Order of two Bloch levels at M in a hexagonal lattice with plane group p31m

A particle in the infinite continuum has H = −∇² + V, with

V = 0.1 C₁ − 0.1 C₂ + 0.1 C₃
C₁ = cos(2x − y) + cos(x − 2y) + cos(x + y)
C₂ = sin(2x − y) − sin(x − 2y) − sin(x + y)
C₃ = cos 2x + cos 2y + cos(2x − 2y)

The coordinates are the phases bᵢ·r of the cell's reciprocal basis, so ∇² = ∂x² + ∂x∂y + ∂y², with energies in units of ħ²b₁²/2m. Reciprocal vectors G = (h, j) have integer entries, and |G|² = h² + hj + j².

At Bloch vector k = (1/2, 0), sector A is odd under (x, y) → (−x, −x + y). Sector B is even under (−x, −x + y). Bound their lowest levels, E_A and E_B, and Δ = E_B − E_A.

Bounds are rounded outwards (lower ones down, upper ones up), and each term in a sum's upper bound is rounded up. Percentages, and bounds on Δ for this V, come from the printed numbers.

Term by term V ≥ −(0.1×3 + 0.1×3 + 0.1×3) = −0.9, and subdividing the cell proves V ≥ v = −0.455.

Sector A has symmetrized waves of kinetic energy 0.25, 1.75, 1.75, …, of which ten are needed.

function | kinetic energy t | mean square
f₁ = sin(x/2) | 0.25 | 1/2
f₂ = cos(3x/2 − y) − cos(x/2 + y) | 1.75 | 1
f₃ = sin(3x/2 − y) + sin(x/2 + y) | 1.75 | 1
f₄ = sin(3x/2) | 2.25 | 1/2
f₅ = cos(3x/2 − 2y) − cos(x/2 − 2y) | 3.25 | 1
f₆ = sin(3x/2 − 2y) − sin(x/2 − 2y) | 3.25 | 1
f₇ = cos(5x/2 − y) − cos(3x/2 + y) | 4.75 | 1
f₈ = sin(5x/2 − y) + sin(3x/2 + y) | 4.75 | 1
f₉ = sin(5x/2 − 2y) + sin(x/2 + 2y) | 5.25 | 1
f₁₀ = sin(5x/2) | 6.25 | 1/2

C₁f₁ = −(1/2) f₃ + (1/2) f₆ + (1/2) f₈
C₂f₁ = (1/2) f₂ + (1/2) f₅ − (1/2) f₇
C₃f₁ = −(1/2) f₄ − (1/2) f₆ + (1/2) f₉ + (1/2) f₁₀
Vf₁ = −0.05 f₂ − 0.05 f₃ − 0.05 f₄ − 0.05 f₅ + 0.05 f₇ + 0.05 f₈ + 0.05 f₉ + 0.05 f₁₀

So f₁ has energy θ = 0.25, and squared couplings (after normalization) w₂ = 0.05²×2 = 0.005, w₃ = 0.05²×2 = 0.005, w₄ = 0.05² = 0.0025, w₅ = 0.05²×2 = 0.005, w₇ = 0.05²×2 = 0.005, w₈ = 0.05²×2 = 0.005, w₉ = 0.05²×2 = 0.005 and w₁₀ = 0.05² = 0.0025. W = V − v is nonnegative with mean 0.455 in f₁, so Cauchy–Schwarz gives W ≥ |Wf₁⟩⟨Wf₁|/⟨f₁, Wf₁⟩ (Aronszajn). This rank-one term lifts the lowest level of −∇² + v from −0.205 to at least E, for any E between that and the next level, 1.295, at which Σ w/(t + v − E) ≤ 0.455²/(E + 0.205) − 0.455. At E = 0.233 the left side is 0.01/1.062 + 0.0025/1.562 + 0.005/2.562 + 0.01/4.062 + 0.005/4.562 + 0.0025/5.562 ≤ 0.0095 + 0.0017 + 0.0020 + 0.0025 + 0.0011 + 0.0005 = 0.0173 and the right is at least 0.0176, so E_A ≥ 0.233. V averages −0.1 in f₂, so f₁ + u f₂ has energy (0.25 − 0.2 u + 3.3 u²)/(1 + 2 u²), and u = 0.036 gives E_A ≤ 0.247.

Sector B starts at t = 0.25, 0.75, 0.75, …, of which ten are needed.

function | t | mean square
g₁ = cos(x/2) | 0.25 | 1/2
g₂ = cos(3x/2 − y) + cos(x/2 + y) | 1.75 | 1
g₃ = sin(3x/2 − y) − sin(x/2 + y) | 1.75 | 1
g₄ = cos(3x/2) | 2.25 | 1/2
g₅ = cos(3x/2 − 2y) + cos(x/2 − 2y) | 3.25 | 1
g₆ = sin(3x/2 − 2y) + sin(x/2 − 2y) | 3.25 | 1
g₇ = cos(5x/2 − y) + cos(3x/2 + y) | 4.75 | 1
g₈ = sin(5x/2 − y) − sin(3x/2 + y) | 4.75 | 1
g₉ = cos(5x/2 − 2y) + cos(x/2 + 2y) | 5.25 | 1
g₁₀ = cos(5x/2) | 6.25 | 1/2

C₁g₁ = (1/2) g₂ + (1/2) g₅ + (1/2) g₇
C₂g₁ = (1/2) g₃ − (1/2) g₆ + (1/2) g₈
C₃g₁ = (1/2) g₄ + (1/2) g₅ + (1/2) g₉ + (1/2) g₁₀
Vg₁ = 0.05 g₂ − 0.05 g₃ + 0.05 g₄ + 0.1 g₅ + 0.05 g₆ + 0.05 g₇ − 0.05 g₈ + 0.05 g₉ + 0.05 g₁₀

Here θ = 0.25, and w₂ = 0.05²×2 = 0.005, w₃ = 0.05²×2 = 0.005, w₄ = 0.05² = 0.0025, w₅ = 0.1²×2 = 0.02, w₆ = 0.05²×2 = 0.005, w₇ = 0.05²×2 = 0.005, w₈ = 0.05²×2 = 0.005, w₉ = 0.05²×2 = 0.005 and w₁₀ = 0.05² = 0.0025. Now W has mean 0.455, and E = 0.226 lies between −0.205 and 0.295. The sum is 0.01/1.069 + 0.0025/1.569 + 0.025/2.569 + 0.01/4.069 + 0.005/4.569 + 0.0025/5.569 ≤ 0.0094 + 0.0016 + 0.0098 + 0.0025 + 0.0011 + 0.0005 = 0.0249, against 0.455²/0.431 − 0.455 ≥ 0.0253, so E_B ≥ 0.226. V averages 0 in g₅, so g₁ + u g₅ has energy (0.25 + 0.4 u + 6.5 u²)/(1 + 2 u²), and u = −0.033 gives E_B ≤ 0.244.

So far −0.021 ≤ Δ ≤ 0.011, which leaves the order open. Now let P project on a sector's n functions of least kinetic energy, listed above or not. Ritz's upper bound ignores the rest. Schur's lower bound keeps the couplings to them, but lowers V to −0.455 among them. Aronszajn's lowers W = V + 0.455 ≥ 0 to WP(PWP)⁻¹PW, and also bounds the second level, which Temple's inequality needs.

sector | n | Ritz (upper) | Schur | Aronszajn | Temple | (upper − best lower)/splitting | time
A | 1 | 0.250 | 0.233 | 0.233 | 0.216 | 297% | 3 ms
A | 3 | 0.2429 | 0.2349 | 0.2351 | 0.2237 | 136% | 3 ms
A | 8 | 0.2375 | 0.2356 | 0.2357 | 0.2312 | 31% | 4 ms
A | 19 | 0.2358626 | 0.2358611 | 0.2358611 | 0.2358476 | 0.026% | 5 ms
A | 43 | 0.23586119 | 0.23586118 | 0.23586118 | 0.23586118 | 0.00017% | 7 ms
B | 1 | 0.250 | 0.225 | 0.226 | −0.973 | 420% | 4 ms
B | 3 | 0.250 | 0.225 | 0.226 | 0.113 | 420% | 3 ms
B | 8 | 0.2338 | 0.2297 | 0.2298 | 0.1935 | 70% | 4 ms
B | 19 | 0.230162 | 0.230144 | 0.230145 | 0.229744 | 0.30% | 5 ms
B | 45 | 0.23014563 | 0.23014562 | 0.23014562 | 0.23014554 | 0.00017% | 7 ms

Hence −0.00571557 ≤ Δ ≤ −0.00571555, and B is lower. Among all the levels at this k (uncertified), E_A is band 2 and E_B is band 1.

First-order perturbation theory gives Δ = 0, missing the splitting. Second order gives 0.25 − 0.01/1.5 − 0.0025/2 − 0.005/3 − 0.01/4.5 − 0.005/5 − 0.0025/6 ≈ 0.2367778 for A, which is provably too high, by about 16% of |Δ|. For B it gives 0.25 − 0.01/1.5 − 0.0025/2 − 0.025/3 − 0.01/4.5 − 0.005/5 − 0.0025/6 ≈ 0.2301111, which is provably too low, by about 0.60% of |Δ|.

With λV in place of V, the two unrounded second-order sums predict Δ ≈ −0.006667 λ².

λ | predicted | certified Δ
−1 | −0.00667 | [−0.00778, −0.00777]
0.25 | −0.000417 | [−0.000402, −0.000401]
0.5 | −0.00167 | [−0.00155, −0.00154]
1 | −0.00667 | [−0.00572, −0.00571]
2 | −0.0267 | [−0.0192, −0.0191]
4 | −0.107 | [−0.0483, −0.0482]